Carrying a lower bound's operators from one geometry to the next: 5 electrons in 7 orbitals of H₃C···H···BeH with H1 1.48 Å from C and 1.40 Å from Be

The reacting complex H₃C···H···BeH, with H1 1.48 Å from C and 1.40 Å from Be, in a straight line. Its heavy atoms lie along y. Bond lengths in Å: Be–H7 1.28. We keep 5 electrons in 7 delocalized ROHF/cc-pVDZ orbitals of the doublet, named by their main parts, and freeze the other 10. Filled in the mean field: 1 = σ(C–H1–Be), 2 = σ(Be–H7). Half filled: 3 = sp(C) − sp(Be). Empty: 4 = px(Be), 5 = pz(Be), 6 = σ*(Be–H7) − σ*(H1–Be), 7 = σ*(Be–H7) + σ*(H1–Be).

Let a_p and b_p remove an up and a down electron from orbital p, and E_pq = a_p†a_q + b_p†b_q. Then H = Σ h_pq E_pq + ½ Σ (pq|rs) (E_pq E_rs − δ_qr E_ps) is defined by these rounded integrals, with h_pq = h_qp and (pq|rs) = (qp|rs) = (rs|pq). Any others are set to zero. That can drop small repulsion integrals, apart from their mean field, which we add to h. With that and the rounding, this H is only a model of the active space. Energies are in millihartree.
h11 = −1865, h22 = −1688, h33 = −1387, h44 = −1310, h55 = −1310, h66 = −1162, h77 = −867, h12 = 43, h13 = 29, h16 = 98, h17 = −104, h23 = −18, h26 = −11, h27 = 30, h36 = 25, h37 = −31, h67 = 68
(11|11) = 497, (11|22) = 251, (11|33) = 391, (11|44) = 298, (11|55) = 298, (11|66) = 364, (11|77) = 395, (22|22) = 540, (22|33) = 208, (22|44) = 325, (22|55) = 325, (22|66) = 373, (22|77) = 393, (33|33) = 433, (33|44) = 243, (33|55) = 243, (33|66) = 296, (33|77) = 300, (44|44) = 366, (44|55) = 328, (44|66) = 310, (44|77) = 320, (55|55) = 366, (55|66) = 310, (55|77) = 320, (66|66) = 371, (66|77) = 391, (77|77) = 429
(12|12) = 35, (13|13) = 88, (14|14) = 25, (15|15) = 25, (16|16) = 62, (17|17) = 58, (24|24) = 23, (25|25) = 23, (26|26) = 70, (27|27) = 59, (34|34) = 18, (35|35) = 18, (36|36) = 47, (37|37) = 25, (45|45) = 19, (46|46) = 37, (56|56) = 37, (67|67) = 140
(11|12) = −68, (11|13) = −20, (11|16) = −87, (11|17) = 70, (11|26) = 45, (11|36) = 33, (11|37) = 16, (11|67) = −125, (22|12) = 66, (22|13) = −35, (22|23) = 46, (22|26) = −83, (22|27) = −54, (22|36) = −53, (22|67) = 130, (33|12) = −52, (33|13) = 60, (33|16) = −15, (33|17) = 16, (33|23) = −28, (33|26) = 19, (33|36) = 72, (33|37) = −19, (33|67) = −87, (44|13) = −61, (44|26) = 23, (44|27) = 20, (44|36) = −40, (44|37) = 34, (55|13) = −61, (55|26) = 23, (55|27) = 20, (55|36) = −40, (55|37) = 34, (66|13) = −25, (66|16) = −48, (66|17) = 34, (66|23) = 16, (66|26) = −17, (66|27) = −39, (77|13) = −40, (77|16) = −65, (77|17) = 42, (77|23) = 22, (77|26) = −16, (77|27) = −41
(12|16) = 25, (12|17) = −24, (12|26) = −27, (12|36) = −26, (12|67) = 65, (13|23) = −23, (13|26) = −15, (13|36) = 46, (13|37) = −37, (14|34) = −20, (14|46) = 26, (15|35) = −20, (15|56) = 26, (16|17) = −50, (16|27) = 27, (16|67) = 46, (17|26) = 23, (17|67) = −56, (23|26) = −15, (23|36) = −17, (23|67) = 25, (24|46) = 22, (25|56) = 22, (26|27) = 52, (26|37) = 16, (26|67) = −69, (27|67) = −25, (34|46) = −22, (35|56) = −22, (36|37) = −23, (36|67) = −45

E₀ is the lowest energy of this finite-basis H for 5 electrons with total spin 1/2. ⟨H⟩ is linear in the moments γ_pq = ⟨E_pq⟩ and Γ(pq|rs) = ⟨E_pq E_rs⟩ − δ_qr γ_ps, the spin-free one- and two-electron reduced density matrices (RDMs). As H is real, we can take the state to be real, with γ_pq = γ_qp and Γ(pq|rs) = Γ(rs|pq) = Γ(qp|sr). Minimizing ⟨H⟩ over all values of the moments that meet a chosen set of necessary conditions is a semidefinite program, and gives a lower bound (the variational 2-RDM method, or bootstrap).

Our operators are the excitations E_pq, the triplet excitations M_pq = √6 b_p†a_q, the singlet pairs S_pq = b_q a_p + b_p a_q, the triplet pairs T_pq = √6 a_q a_p, the hole pairs S† and T†, and c_p = √2 a_p and c†. The square roots only clear fractions. Averaging a state over all directions of its spin leaves γ and Γ unchanged, so we always do so, for trial states too. Then γ and Γ determine the averages of our operators' products. Normal ordering gives
⟨E_pq†E_rs⟩ = δ_pr γ_qs + Γ(qp|rs)
⟨S_pq†S_rs⟩ = Γ(pr|qs) + Γ(ps|qr)
For holes, add 2δ_pq w_rs + 2δ_rs w_pq − δ_ps w_rq − δ_rq w_ps to each Γ(pq|rs), where w = δ − γ.

The N-representability conditions that we impose are:
- Sum rules, two for the number of electrons and one for the total spin: Σ γ_pp = 5, Σ_r Γ(pq|rr) = 4γ_pq and Σ Γ(pq|qp) = −4.
- Box bounds: 0 ≤ γ_pp ≤ 2, 0 ≤ Γ(pp|qq) ≤ 4, and any other γ is within ±1 and Γ within ±2.
- ⟨A†A⟩ ≥ 0 for each single operator A above.
- The square O†O has ⟨O†O⟩ ≥ 0 for every real combination O of the operators in a chosen basis, so that their moment matrix ⟨A†B⟩ is positive semidefinite. It has a block for each type of operator, and the constant 1 counts as type E. Complete blocks give the P (S, T), Q (S†, T†) and G (E, M) conditions.

This H is small enough to diagonalize, so we do that first. To make a trial state, we take the main kets of the exact lowest state, and optimize and round their amplitudes. This trial state, which we don't normalize, gives an upper bound. In its kets, pq creates the singlet pair a_p†b_q† + a_q†b_p†, pp creates a_p†b_p†, and a lone p creates a_p†.
ψ = 100|11 22 3⟩ − 7|13 22 6⟩ − 6|11 66 3⟩ − 5|22 66 3⟩ − 3|11 22 6⟩ − 3|11 36 2⟩ − 3|11 67 3⟩ − 3|11 77 3⟩ − 3|16 22 3⟩ − 3|22 44 1⟩ − 3|22 55 1⟩ + 3|22 67 3⟩ − 3|22 77 3⟩ + 2|11 33 2⟩ − 2|11 33 6⟩ − 2|11 44 3⟩ − 2|11 55 3⟩ + 2|12 67 3⟩ + 2|13 22 7⟩ − 2|22 37 1⟩ − 2|22 44 3⟩ − 2|22 55 3⟩ − |11 26 3⟩ − |11 26 7⟩ − |26 33 1⟩
Its energy is U ≈ −5442.574, and its correlation energy, counted from its first ket, is 31. The orbitals hold 1.98, 1.98, 1.00, 0.00, 0.00, 0.03 and 0.01 electrons. By the gap we mean U minus the lower bound, and by a gain or loss a rise or fall of the lower bound. We also solve with complete blocks beforehand, and use that bound and E₀ to judge our progress and decide when to stop.

We start from the 138 operators that come nearest to annihilating ψ, and add 5 by a quick search that, after each solve, takes the candidate with the highest estimated gain per operator. That gives this basis:
Block E: all but the constant, E11, E22, E31, E32, E33, E41, E42, E43, E51, E52, E53, E61, E62, E63, E71, E72 and E73
Block M: all but M31, M32, M33, M41, M42, M43, M51, M52, M53, M61, M62, M63, M71, M72 and M73
Block S: all but S12 and S23
Block S†: all but S34†, S35†, S36†, S37†, S44†, S45†, S46†, S47†, S55†, S56†, S57†, S66† and S77†
Block T: all but T12 and T13
Block T†: T12†, T13†, T14†, T15†, T16†, T17†, T23†, T24†, T25†, T26†, T27†
Block c: c4, c5, c6, c7
Block c†: c1†, c2†
The bound is then −5642.1.

At each step we look for single operators or small groups that would rule out the current minimizer, and shortlist them, mainly by cheap estimates that use ψ. We try each candidate by solving again, and keep the one that raises the bound most per operator. Those that we show or work through are picked afterwards: the winner, and a sample that favours large gains and violations. Choices are made before rounding, and ties or very near ties are broken arbitrarily. Gains, losses and computed bounds follow from the rounded gaps, so a very small gain or loss shows as zero. Moments, matrix entries, weights and other diagnostics are each rounded from unrounded values, so they can disagree in the last digits, or show as zero when small. Numbers are computed in floating point unless they are called proved. Proved bounds are rounded outwards, and the windows between them come from the printed numbers, as do percentages. By the minimizer we mean the optimal moments, taken near their analytic centre if they aren't unique.

In tables, O combines the new operators, and perhaps some already in the basis, so that its square has a negative average at the minimizer.

Steps 1 to 9, showing only what we keep:
step | gap | add | O | ⟨O†O⟩ | in ψ | gain
1 | 199.5 | E31 | E26 − 0.8 E31 | −2.3 | 0.62 | 88.2
2 | 111.3 | M33 | M26 + 0.6 M33 | −1.7 | 1.0 | 20.8
3 | 90.5 | M62 | M17 − 0.4 M62 | −1.1 | 0.87 | 21.0
4 | 69.5 | E11, E22 | E11 − E22 − 0.9 E16 − 0.6 E44 | −0.35 | 0.075 | 20.2
5 | 49.3 | 1 | E23 + 0.9 E67 + 0.8 E16 + 0.75 E22 + 0.7 E66 − 1.5 | −0.042 | 0.023 | 6.7
6 | 42.6 | S12 | S67 + 0.1 S12 − 0.06 S11 | −0.030 | 0.014 | 4.0
7 | 38.6 | E62 | E37 − 0.8 E17 + 0.2 E62 | −0.050 | 0.094 | 4.6
8 | 34.0 | E63 | E13 − 0.9 E23 + 0.4 E63 | −0.10 | 0.075 | 3.9
9 | 30.1 | E73 | E26 − 0.6 E13 + 0.2 E73 + 0.1 E62 | −0.016 | 0.033 | 2.6

The dual solution is a certificate: it writes ⟨H⟩ as the bound plus nonnegative terms, such as weighted squares. A term's slack is its value in ψ, so the slacks add up to the gap and show where the bound, or ψ, falls short. In a tight certificate, an operator's square can therefore have a large weight only if the operator nearly annihilates ψ. A certificate's split into squares isn't unique, so squares that we quote in different places can come from different splits. If a square averages to −v at the minimizer, forcing it up to zero should raise the bound by about kv²/2, where k is its stiffness. A new operator often gains more than that, since it allows other squares too. One extra solve gives the stiffness of every square: 1/k = gᵀ(∇²Φ)⁻¹g, where g is the gradient of that average with respect to the independent moments, and Φ = −μ Σ log det is the interior-point solver's barrier, summed over the blocks and scalar inequalities, at the central path's point with μ = gap/200. These estimates can be a poor guide, so we leave them out at steps where box bounds account for much of the gap, and out of a step's table, or its set of worked examples, if that has an estimate far above the gap.

Step 10. The gap is 27.46. We try 29 candidates, and show 7.
Slack in each block or other part of the certificate, leaving out any that rounds to zero: E 7.7, M 7.2, S 10.6, S† 1.0, T 1.0.
Terms with most slack, taking at most one from each block: the square of S77 + 0.97 S66 + 0.82 S44 + 0.82 S55 + … with weight 35 has 7; the square of M77 − 0.92 M67 + 0.86 M66 + 0.75 M26 + … with weight 28 has 4.0.
The off-diagonal moments that lower the minimizer's energy most, relative to ψ, are Γ(13|22) = 0.13 (0.01 in ψ; coefficient −70 in ⟨H⟩, counting every term with this moment), Γ(16|16) = −0.22 (−0.10 in ψ; coefficient 62 in ⟨H⟩) and Γ(16|27) = −0.18 (−0.04 in ψ; coefficient 54 in ⟨H⟩).
add | lowest eigenvector of the enlarged matrix | eigenvalue −v | eigenvector's square in ψ | k | kv²/2 | gain
E32 | 0.7 E36 + 0.3 E26 − 0.3 E12 − 0.2 E32 + … | −0.029 | 0.032 | 1400 | 0.59 | 2.25
E61 | 0.6 E16 + 0.6 E27 − 0.3 E17 + 0.2 E61 + … | −0.043 | 0.028 | 950 | 0.88 | 2.07
E61, E72 | 0.7 E16 + 0.6 E27 − 0.2 E17 + 0.2 E26 + … | −0.067 | 0.034 | 440 | 1.0 | 3.15
M61 | 0.9 M16 − 0.3 M17 − 0.2 M21 − 0.1 M61 + … | −0.067 | 0.039 | 440 | 1.0 | 2.01
S23 | 0.7 S36 + 0.4 S33 + 0.3 S77 − 0.2 S23 + … | −0.052 | 0.046 | 110 | 0.15 | 1.90
S66† | 0.8 S11† + 0.4 S22† + 0.2 S23† + 0.1 S66† + … | −0.056 | 0.028 | 410 | 0.64 | 1.44
T36†, T37† | 0.9 T13† − 0.3 T23† + 0.3 T16† − 0.1 T26† + … | −0.013 | 0.035 | 630 | 0.05 | 0.15
We keep E32, which moves an electron from σ(Be–H7) to sp(C) − sp(Be).

Steps 11 and 12, showing only what we keep:
step | gap | add | O | ⟨O†O⟩ | in ψ | gain
11 | 25.21 | M61 | M16 − 0.1 M33 − 0.1 M61 | −0.043 | 0.028 | 1.86
12 | 23.35 | M71 | M16 − 0.9 M17 − 0.1 M33 − 0.1 M61 + 0.1 M71 | −0.047 | 0.023 | 4.01

With 13 operators added, the gap is 19.34. We stop here, and accept this gap against the 10.32 that complete blocks would leave. We try removing each operator in turn, and drop 75 that add little. We keep these, with a gap of 20.87:
Block E: 1, E11, E12, E13, E16, E17, E21, E22, E23, E26, E27, E31, E32, E36, E37, E44, E55, E62, E63, E66, E67, E73, E76, E77
Block M: M11, M12, M13, M16, M17, M21, M22, M23, M26, M27, M33, M36, M37, M44, M55, M61, M62, M66, M67, M71, M76, M77
Block S: all but S23, S24, S25, S45, S47 and S57
Block S†: S11†, S12†, S13†, S17†, S22†, S26†, S27†, S33†, S67†
Block T: T26, T27, T36, T37

The sum-of-squares certificate for the conditions that we chose, rounded to rational numbers and verified in exact arithmetic, proves E₀ ≥ −5463.45. These are some of its main squares:
weight | operator | slack
234 | E22 + 0.6 E67 + 0.53 E66 − 2.04 + … | 2.0
231 | S67 + 0.37 S77 − 0.23 S17 + 0.22 S66 + … | 1.1
70 | M16 − 0.88 M17 + 0.33 M27 + 0.19 M11 + … | 1.6
66 | E13 − 0.75 E11 − 0.51 E77 + 1.49 + … | 1.0
Since E67 takes an electron from the nearly empty orbital 7, it nearly annihilates ψ, and its square averages to only 0.016 there.
Since S67 takes an electron from the nearly empty orbital 7, it nearly annihilates ψ, and its square averages to only 0.010 there.

With the trial state, we have proved −5463.45 ≤ E₀ ≤ −5442.57, a window of 20.88, or 67% of ψ's correlation energy. Our earlier diagonalization gave E₀ ≈ −5444.14, so the lower bound is off by 19.31 and the upper by 1.57.

The next geometry: 5 electrons in 7 orbitals of H₃C···H···BeH with H1 1.12 Å from C and 1.98 Å from Be. The orbitals are now 1 = σ(H1–C), 2 = σ(Be–H7), 3 = sp(Be), 4 = px(Be), 5 = pz(Be), 6 = σ*(Be–H7) − σ*(H1–C), 7 = σ*(Be–H7) + σ*(H1–C). We number each geometry's orbitals to match the last as well as we can, by their names, integrals and mean-field density, and carry each operator over by those numbers. H now has these integrals:
h11 = −1927, h22 = −1632, h33 = −1400, h44 = −1244, h55 = −1244, h66 = −1026, h77 = −893, h12 = 10, h13 = −4, h16 = 62, h17 = −91, h23 = 4, h26 = 55, h27 = 47, h36 = 29, h37 = −12, h67 = 64
(11|11) = 660, (11|22) = 162, (11|33) = 312, (11|44) = 212, (11|55) = 212, (11|66) = 322, (11|77) = 490, (22|22) = 562, (22|33) = 277, (22|44) = 330, (22|55) = 330, (22|66) = 394, (22|77) = 284, (33|33) = 391, (33|44) = 331, (33|55) = 331, (33|66) = 299, (33|77) = 320, (44|44) = 366, (44|55) = 327, (44|66) = 290, (44|77) = 260, (55|55) = 366, (55|66) = 290, (55|77) = 260, (66|66) = 370, (66|77) = 356, (77|77) = 448
(13|13) = 37, (16|16) = 52, (17|17) = 101, (23|23) = 19, (24|24) = 31, (25|25) = 31, (26|26) = 77, (27|27) = 33, (34|34) = 47, (35|35) = 47, (36|36) = 34, (37|37) = 31, (45|45) = 19, (46|46) = 23, (56|56) = 23, (67|67) = 162
(11|12) = −27, (11|13) = −71, (11|17) = 55, (11|23) = 20, (11|36) = −78, (11|37) = 25, (11|67) = −201, (22|12) = 16, (22|13) = 21, (22|16) = −14, (22|23) = −61, (22|26) = −80, (22|27) = −47, (22|36) = 66, (22|67) = 160, (33|13) = 33, (33|16) = −28, (33|17) = 23, (33|23) = 16, (33|26) = 18, (33|36) = −20, (33|37) = −47, (44|13) = 33, (44|16) = −19, (44|17) = 16, (44|26) = 26, (44|27) = 12, (44|36) = 19, (44|37) = −36, (44|67) = 53, (55|13) = 33, (55|16) = −19, (55|17) = 16, (55|26) = 26, (55|27) = 12, (55|36) = 19, (55|37) = −36, (55|67) = 53, (66|16) = −11, (66|17) = 20, (66|23) = −26, (66|26) = −51, (66|27) = −34, (66|36) = 13, (66|67) = 32, (77|12) = −12, (77|13) = −28, (77|16) = −22, (77|17) = 57, (77|26) = −18, (77|27) = −15, (77|36) = −34, (77|37) = 10, (77|67) = −91
(12|67) = 17, (13|16) = −28, (13|17) = 20, (13|36) = 10, (13|37) = −25, (13|67) = 39, (16|17) = −67, (16|37) = 20, (17|37) = −18, (17|67) = −20, (23|26) = 32, (23|27) = 18, (23|36) = −13, (23|67) = −32, (24|34) = 24, (24|46) = 24, (25|35) = 24, (25|56) = 24, (26|27) = 49, (26|36) = −19, (26|37) = −20, (26|67) = −42, (27|36) = −13, (27|37) = −10, (27|67) = −26, (34|46) = 21, (35|56) = 21, (36|67) = 62, (37|67) = −15

As before, we first diagonalize H, solve with complete blocks, and make a trial state:
ψ = 200|11 22 3⟩ + 14|11 44 2⟩ + 14|11 55 2⟩ − 11|11 66 3⟩ − 10|22 77 3⟩ − 8|11 33 2⟩ + 8|22 67 3⟩ + 7|11 33 6⟩ − 7|11 44 3⟩ − 7|11 55 3⟩ − 6|11 67 3⟩ − 6|22 66 3⟩ − 5|11 36 2⟩ − 5|22 37 1⟩ + 4|11 33 7⟩ − 4|11 66 2⟩ − 4|11 77 3⟩ − 4|22 33 6⟩ + 3|22 33 7⟩ − 2|11 26 3⟩ − 2|11 44 6⟩ − 2|11 55 6⟩ − 2|11 67 2⟩ − 2|16 22 7⟩ − 2|17 22 3⟩ + 2|22 36 1⟩ − 2|22 77 1⟩ − |11 44 7⟩ − |11 55 7⟩ + |66 77 3⟩
Its energy is U ≈ −5556.894, and its correlation energy, counted from its first ket, is 31. The orbitals hold 1.98, 1.97, 0.99, 0.01, 0.01, 0.02 and 0.01 electrons, each rounded separately.

With the same 81 operators, the bound is −5764.9 and the gap is 208.0. This is what removing some of them would lose, for the last H and for this one:
operator | loss before | loss now
E17 | 13.6 | 7.6
M23 | 1.59 | 192
M36 | 0.74 | 2.2
M44 | 89.2 | 193
M55 | 89.2 | 193
S26† | 0.12 | 0.0

Step 1. The gap is 208.0. We try 30 candidates, and show 6.
Terms with most slack: 48(2 + Γ(24|34)) has 93; 48(2 + Γ(25|35)) has 93.
Off the diagonal, the energy is lowered most by Γ(24|34) = −2 (−0.07 in ψ; coefficient 48 in ⟨H⟩), Γ(25|35) = −2 (−0.07 in ψ; coefficient 48 in ⟨H⟩) and Γ(11|36) = 0.06 (0.01 in ψ; coefficient −156 in ⟨H⟩).
add | O | ⟨O†O⟩ | in ψ | gain
E24, E43 | E24 + 0.8 E43 | −2.6 | 0.53 | 86.7
M24, M43 | M24 − 0.8 M43 | −7.7 | 1.6 | 87.1
M25, M53 | M25 − 0.8 M53 | −7.7 | 1.6 | 87.1
S23 | S44 + 0.9 S23 | −6.4 | 0.57 | 189.6
S23†, S44†, S55† | S23† + 0.5 S44† + 0.5 S55† | −6.0 | 1.7 | 177.9
S23†, S55† | S23† + 0.6 S55† | −3.4 | 1.3 | 86.6
We keep S23, which takes a singlet pair from σ(Be–H7) and sp(Be). The new certificate has S23 in the square of S67 − 0.87 S44 − 0.87 S55 − 0.35 S23 + …, with weight 40, and its cross terms with S23 supply all of the coefficient 48 of Γ(24|34) in ⟨H⟩.

Step 2. The gap is 18.36. We try 30 candidates, and show 9.
Terms with most slack: the square of E16 − 0.55 E13 − 0.53 E17 − 1.14 + … with weight 85 has 3.8; the square of S67 + 0.69 S44 + 0.69 S55 + 0.66 S66 + … with weight 57 has 3.1; the square of M17 − 0.85 M16 + 0.55 M77 + 0.44 M13 + … with weight 39 has 1.7.
(a) The minimizer has Γ(16|37) = −0.10 (−0.02 in ψ; coefficient 40 in ⟨H⟩) and Γ(13|16) = 0.09 (0.02 in ψ; coefficient −56 in ⟨H⟩). For A = E16, B = E31, C = E73 and D = E61,
⟨A†A⟩ = γ66 + Γ(16|61) = 0.0226
⟨A†B⟩ = Γ(13|16) = 0.0929, ⟨B†B⟩ = γ11 + Γ(13|31) = 1.04
⟨A†C⟩ = Γ(16|37) = −0.1000, ⟨B†C⟩ = Γ(13|73) = 0.001, ⟨C†C⟩ = γ33 + Γ(37|73) = 0.95
⟨A†D⟩ = Γ(16|16) = −0.108, ⟨B†D⟩ = Γ(13|61) = −0.05, ⟨C†D⟩ = Γ(16|73) = 0.00, ⟨D†D⟩ = γ11 + Γ(16|61) = 1.97
So O = A − 0.1B + 0.1C + 0.05D has ⟨O†O⟩ = −0.0015, against 0.017 in ψ.
Adding E61 would give the enlarged matrix the lowest eigenvalue −0.015, whose eigenvector's square has stiffness 10000, which suggests a gain of 1.1. It gains 2.27.
(b) The minimizer has Γ(13|13) = −0.04 (0.00 in ψ; coefficient 37 in ⟨H⟩) and Γ(13|16) = 0.09 (0.02 in ψ; coefficient −56 in ⟨H⟩). For A = S11†, B = S33† and C = S36†,
⟨A†A⟩ = 4 − 4γ11 + 2Γ(11|11) = 0.046
⟨A†B⟩ = 2Γ(13|13) = −0.082, ⟨B†B⟩ = 4 − 4γ33 + 2Γ(33|33) = 0.23
⟨A†C⟩ = 2Γ(13|16) = 0.186, ⟨B†C⟩ = −2γ36 + 2Γ(33|36) = −0.07, ⟨C†C⟩ = 2 − γ33 − γ66 + Γ(33|66) + Γ(36|63) = 1.06
So O = A + 0.3B − 0.15C has ⟨O†O⟩ = −0.0082, against 0.043 in ψ.
Adding S36† would give eigenvalue −0.044 and stiffness 600, so we expect 0.58. It gains 0.93.
Gains from other candidates: E25 and E52 → 0.20; E71 → 1.86; M31 → 1.20; M63 → 0.58; M72 → 0.78; S36†, S44† and S55† → 2.30; T25 and T57 → 0.01.
We keep E61.

Step 3. The gap is 16.09. We try 31 candidates, and show 7.
Off the diagonal, the energy is lowered most by Γ(11|36) = 0.09 (0.01 in ψ; coefficient −156 in ⟨H⟩), Γ(22|23) = 0.08 (0.04 in ψ; coefficient −122 in ⟨H⟩) and Γ(17|17) = −0.14 (−0.10 in ψ; coefficient 101 in ⟨H⟩).
add | eigenvector | −v | in ψ | k | kv²/2 | gain
E71 | 0.8 E17 − 0.5 E16 − 0.2 E36 + 0.09 E71 + … | −0.015 | 0.010 | 15000 | 1.7 | 2.48
M32 | 0.6 M26 − 0.4 M36 + 0.4 M17 − 0.07 M32 + … | −0.010 | 0.023 | 2700 | 0.14 | 0.36
M72 | 0.6 M26 + 0.6 M27 + 0.3 M22 − 0.06 M72 + … | −0.017 | 0.013 | 5200 | 0.75 | 0.90
S36†, S44†, S55† | 0.9 S22† − 0.3 S11† − 0.2 S27† + 0.2 S36† + … | −0.072 | 0.037 | 520 | 1.3 | 2.06
S36†, S55† | 0.9 S22† − 0.4 S11† − 0.2 S27† + 0.2 S36† + … | −0.049 | 0.031 | 600 | 0.72 | 1.27
S44† | 0.9 S22† − 0.3 S27† − 0.2 S26† + 0.08 S44† + … | −0.022 | 0.031 | 1200 | 0.29 | 0.48
T17 | 0.8 T36 − 0.4 T26 + 0.3 T17 − 0.2 T27 + … | −0.0025 | 0.011 | 3100 | 0.01 | 0.02
We keep E71. To see why E17 and E71 go together, note that E17|22 77 3⟩ = E71|11 22 3⟩. These kets have amplitudes −10 and 200 in ψ, so they cancel in E17 + 0.05 E71. Its square averages to 0.0036 in ψ, against 0.0084 for E17 alone. The new certificate has E71 in the square of E17 − 0.83 E16 + 0.34 E13 + 0.1 E71 + …, with weight 154, and its cross terms with E71 supply 30 of the coefficient 101 of Γ(17|17) in ⟨H⟩.

Steps 4 and 5, showing only what we keep:
step | gap | add | O | ⟨O†O⟩ | in ψ | gain
4 | 13.61 | E72 | E26 + 0.6 E27 + 0.1 E32 + 0.1 E62 + 0.07 E72 | −0.0045 | 0.0072 | 1.38
5 | 12.23 | M72 | M27 + 0.9 M26 − 0.5 M23 + 0.3 M22 − 0.07 M62 − 0.07 M72 | −0.020 | 0.018 | 0.63

With 5 operators added, the gap is 11.60. We stop here, and accept this gap against the 6.16 that complete blocks would leave. We try removing each operator in turn, and drop 13 that add little. We keep these, with a gap of 12.47:
Block E: all but E14, E15, E21, E24, E25, E33, E34, E35, E41, E42, E43, E45, E46, E47, E51, E52, E53, E54, E56, E57, E64, E65, E74 and E75
Block M: M11, M13, M16, M17, M21, M22, M23, M26, M27, M33, M36, M37, M44, M55, M61, M62, M66, M67, M71, M72, M76, M77
Block S: all but S14, S15, S24, S25, S27, S34, S35, S45, S47 and S57
Block S†: S11†, S22†, S33†, S67†
Block T: T26, T27, T36

The sum-of-squares certificate for the conditions that we chose, rounded to rational numbers and verified in exact arithmetic, proves E₀ ≥ −5569.37. These are some of its main squares:
weight | operator | slack
226 | E11 − 0.8 E67 + 0.61 E77 − 1.42 + … | 0.8
180 | E26 + 0.67 E27 − 0.38 E22 + 0.74 + … | 0.6
118 | E22 + 0.58 E66 − 0.46 E23 − 1.97 + … | 0.9
96 | M17 − 0.41 M16 + 0.24 M77 − 0.13 M67 + … | 0.6

With the trial state, we have proved −5569.37 ≤ E₀ ≤ −5556.89, a window of 12.48, or 40% of ψ's correlation energy. Our earlier diagonalization gave E₀ ≈ −5557.72, so the lower bound is off by 11.65 and the upper by 0.83.

Here is a summary, with the gap that each H has if we give it the final basis, or complete blocks:
H1–C minus H1–Be in Å | gap at first | added | dropped | kept | gap then | with the final basis | with complete blocks
0.08 | 199.5 | 13 | 75 | 81 | 20.87 | 26.25 | 10.32
−0.86 | 208.0 | 5 | 13 | 73 | 12.47 | 12.47 | 6.16